A one-dimensional cluster A₂BC with contact forces

The real line holds two bosons A of mass 5, one particle B of mass 1 and one particle C of mass 5. H = Σpᵢ²/2mᵢ + Σgᵢⱼδ(xᵢ − xⱼ) over six pairs (ħ = 1), where g(AA) = −1, g(AB) = −2, g(AC) = −2 and g(BC) = −3. Is A₂BC stable, and where is the bottom E of its spectrum?

Decimal bounds, including those on the margin of stability, are rounded outwards (lower ones down, upper ones up). Percentages come from the printed bounds.

A pair of reduced mass μ has the cusp exp(−κ|x|), with κ = −μg: κ(AA) = 1 × 5/2 = 5/2, κ(AB) = 2 × 5/6 = 5/3, κ(AC) = 2 × 5/2 = 5 and κ(BC) = 3 × 5/6 = 5/2. So A₂ is bound at −½ × 5/2 × 1 = −5/4, AB is bound at −½ × 5/3 × 2 = −5/3, AC is bound at −½ × 5 × 2 = −5 and BC is bound at −½ × 5/2 × 3 = −15/4.

Hall–Post: the internal kinetic energy is the sum of the pairs' relative ones with weights (mᵢ + mⱼ)/16, and each weight divides that pair's energy. That gives E ≥ −(5/4)/(5/8) − 2 × (5/3)/(3/8) − 2 × 5/(5/8) − (15/4)/(3/8) = −332/9 ≥ −36.8889.

Barta: E is at least the least Hψ/ψ of any positive ψ. The product ψ of the six cusps cancels every δ, and decays in each gap at the rate a = Σκ of the pairs spanning it. With vᵢ = −∂ᵢ ln ψ/mᵢ, the six orderings up to reflection have
ordering | a | v | Hψ/ψ = −Σ½mv² | probability
AABC | 55/6, 40/3, 25/2 | −11/6, −5/6, 5/6, 5/2 | −605/72 − 125/72 − 25/72 − 125/8 = −235/9 | 0.0991
AACB | 55/6, 40/3, 35/6 | −11/6, −5/6, 3/2, 35/6 | −605/72 − 125/72 − 45/8 − 1225/72 = −295/9 | 0.2124
ABAC | 55/6, 35/3, 25/2 | −11/6, −5/2, −1/6, 5/2 | −605/72 − 25/8 − 5/72 − 125/8 = −245/9 | 0.1133
ABCA | 55/6, 35/3, 55/6 | −11/6, −5/2, 1/2, 11/6 | −605/72 − 25/8 − 5/8 − 605/72 = −185/9 | 0.1545
ACAB | 55/6, 35/3, 35/6 | −11/6, −1/2, 7/6, 35/6 | −605/72 − 5/8 − 245/72 − 1225/72 = −265/9 | 0.2427
BAAC | 35/6, 35/3, 25/2 | −35/6, −7/6, −1/6, 5/2 | −1225/72 − 245/72 − 5/72 − 125/8 = −325/9 | 0.1780
The least value, in BAAC, proves E ≥ −325/9 ≥ −36.1112. The probabilities go as 1/Πa, and averaging with their unrounded values gives E ≤ −79895/2719 ≤ −29.3839.

The v need not be a gradient. Squaring ∂ᵢ + mᵢvᵢ proves E ≥ −max Σ½mv² whenever the separation speeds of two neighbours, before and after their exchange, add up to at least −2g: 2 for AA, 4 for AB, 4 for AC and 6 for BC. The optimum rounds to this, with v reversed and negated in mirror images.
ordering | v | Σ½mv²
AABC | −1.92, −0.92, 0.72, 2.7 | 29.8162
AACB | −1.78, −0.78, 1.46, 5.48 | 29.7862
ABAC | −2.17, −2.23, 0.13, 2.48 | 29.67695
ABCA | −2.33, −2.42, 0.58, 2.23 | 29.7737
ACAB | −2.01, −0.42, 1.34, 5.43 | 29.7727
BAAC | −5.18, −1.12, −0.12, 2.29 | 29.69845
In ACAB, for instance, AC has 1.59 + 2.41 = 4 with CAAB, CA has 1.76 + 2.24 = 4 with AACB and AB has 4.09 − 0.09 = 4 with ACBA. Hence E ≥ −29.8162.

For an upper bound, let the rate in a gap depend freely on the two groups that it separates: a = 9.8 for A–ABC, 5.5 for B–A₂C, 12.4 for C–A₂B, 13.3 for A₂–BC and 12.1 for AB–AC.
ordering | probability | v | Σ½mv² | contacts Σga
AABC | 0.0982 | −1.96, −0.7, 0.9, 2.48 | 26.61 | −9.8 − 26.6 − 37.2 = −73.6
AACB | 0.2214 | −1.96, −0.7, 1.56, 5.5 | 32.04 | −9.8 − 26.6 − 16.5 = −52.9
ABAC | 0.1080 | −1.96, −2.3, −0.06, 2.48 | 27.63 | −19.6 − 24.2 − 24.8 = −68.6
ABCA | 0.1366 | −1.96, −2.3, 0.46, 1.96 | 22.38 | −19.6 − 36.3 − 19.6 = −75.5
ACAB | 0.2434 | −1.96, −0.46, 1.32, 5.5 | 29.61 | −19.6 − 24.2 − 11 = −54.8
BAAC | 0.1924 | −5.5, −1.32, −0.06, 2.48 | 34.87 | −11 − 12.1 − 24.8 = −47.9
The unrounded entries give E ≤ −29.5516, and sums of 3, 8 and 24 such functions, with identical particles told apart and then symmetrized, give −29.5675, −29.6065 and −29.6146 (1.2 s).

Against E ≤ −29.6146, relative gaps are 25% for Hall–Post, 22% for Barta and 0.47% for the unrounded v, whose bound is −29.7544 (20 ms). Uncertified, the optimum's multipliers (and the trial state) give probability 0.244 (0.243) to ACAB, 0.232 (0.224) to AACB and 0.214 (0.200) to BAAC, the trial state's three likeliest orderings, while ⟨δ⟩ is 5.28 (5.42) for AA, 3.77 (3.71) for AB, 6.68 (6.69) for AC and 4.14 (4.08) for BC.

The same bound on the fragments gives thresholds of at least −14.3640 for B + A₂C, at least −13.6788 for A + ABC, −20/3 for AB + AC, at least −6.4064 for C + A₂B and −5 for A₂ + BC. So A₂BC is stable, by at least 15.2506, or about 51% of |E|.